Bottom of the lowest band, from local energies, in a centred rectangular lattice with plane group c2mm

A particle in the infinite continuum has H = −∇² + V, where

V = −2 C₁ − 1.5 C₂
C₁ = cos x cos y
C₂ = cos 2y

The coordinates are the phases bᵢ·r of the conventional cell's reciprocal basis, so ∇² = ∂x² + 0.5∂y², with energies in units of ħ²b₁²/2m. Reciprocal vectors G = (h, j) have integer entries with h + j even, and |G|² = h² + 0.5j². Bound the least energy E₀, which is measured from V's mean.

Bounds are rounded outwards (lower ones down, upper ones up). Percentages come from the printed numbers.

Term by term, V ≥ v = −(2×1 + 1.5×1) = −3.5. To improve on E₀ ≥ −3.5, write H = (∇ + ∇S)†·(∇ + ∇S) + ε, with S real and periodic. Here ε = V + ∇²S − |∇S|² is the local energy of exp(−S). The first term is nonnegative and annihilates exp(−S), so min ε ≤ E₀ ≤ max ε (Barta).

Build S from C₁ and C₂. Each symmetrized wave C below has −∇²C = tC, so its coefficient in ∇Cᵢ·∇Cⱼ is that in CᵢCⱼ times (tᵢ + tⱼ − t)/2.

wave | t | size at most
C₁ | 1.5 | 1
C₂ | 2 | 1
C₃ = cos 2x | 4 | 1
C₄ = cos x cos 3y | 5.5 | 1
C₅ = cos 2x cos 2y | 6 | 1
C₆ = cos 4y | 8 | 1

C₁² = 1/4 + (1/4) C₂ + (1/4) C₃ + (1/4) C₅, so |∇C₁|² = 3/8 + (1/8) C₂ − (1/8) C₃ − (3/8) C₅
C₁C₂ = (1/2) C₁ + (1/2) C₄, so ∇C₁·∇C₂ = (1/2) C₁ − (1/2) C₄
C₂² = 1/2 + (1/2) C₆, so |∇C₂|² = 1 − C₆

For S = s₁C₁ + s₂C₂, ε has mean −0.375 s₁² − s₂², and its terms include C₁ times −2 − 1.5 s₁ − s₁s₂ and C₂ times −1.5 − 2 s₂ − 0.125 s₁².

The coefficients −4/3 and −0.75 would make ∇²S cancel V. Tuned for a term-by-term estimate, S = −0.5 C₁ − 0.25 C₂ gives
ε = −0.15625 − 1.375 C₁ − 1.03125 C₂ + 0.03125 C₃ + 0.125 C₄ + 0.09375 C₅ + 0.0625 C₆.
The waves add up to at most 2.719 in size, so E₀ ≥ −2.88.

Tuned for the true minimum, S = −0.87 C₁ − 0.41 C₂ gives
ε = −0.4519375 − 1.0517 C₁ − 0.7746125 C₂ + 0.0946125 C₃ + 0.3567 C₄ + 0.2838375 C₅ + 0.1681 C₆.
Subdivision proves −1.61 ≤ ε ≤ 0.8 everywhere.

Since min ε is concave in S, it can be maximized numerically, and then proved by subdivision. The listed waves join S in order of their terms' sizes in the last ε above. The shortfall is measured from the upper end of −1.334199 ≤ E₀ ≤ −1.334198, which Ritz's method and a Schur complement give in 510 fully symmetric functions (the ground state is positive, so it has that symmetry).

waves in S | rounded coefficients of C₁, C₂ | E₀ ≥ | relative shortfall | time
C₁ and C₂ | −0.87, −0.41 | −1.61 | 21% | 33 ms
+ C₄, C₅ | −1.1, −0.43 | −1.51 | 13% | 62 ms
+ C₃, C₆ | −1.1, −0.53 | −1.425 | 6.8% | 64 ms
+ 6 more from the previous row's ε | −1.3, −0.65 | −1.356 | 1.6% | 0.3 s
+ 12 more from the previous row's ε | −1.4, −0.67 | −1.3392 | 0.37% | 0.9 s
+ 24 more from the previous row's ε | −1.4, −0.67 | −1.33493 | 0.055% | 5.6 s

Second-order perturbation theory gives −2²×(1/4)/1.5 − 1.5²×(1/2)/2 ≈ −1.229, which is provably too high, by about 7.9% of |E₀|.

Scale V by λ, and compare the first row's bound and relative shortfall with those of the Schur complement on the 3 functions of least t, which lowers λV among the rest to a floor proved afresh for each λ. Barta's bounds use the unrounded coefficients.

λ | E₀ at most | floor of λV | rounded coefficients in S | Barta | Schur
0.25 | −0.08846 | −0.875 | −0.34, −0.17 | −0.1591 (80%) | −0.08865 (0.21%)
1 | −1.334198 | −3.5 | −0.87, −0.41 | −1.61 (21%) | −1.46 (9.4%)
4 | −9.38 | −14 | −1.9, −0.87 | −9.70 (3.4%) | −12.67 (35%)
16 | −46.55 | −56 | −3.9, −1.8 | −46.88 (0.71%) | −62.5 (34%)

Barta's bound is the higher only at λ = 4 and 16.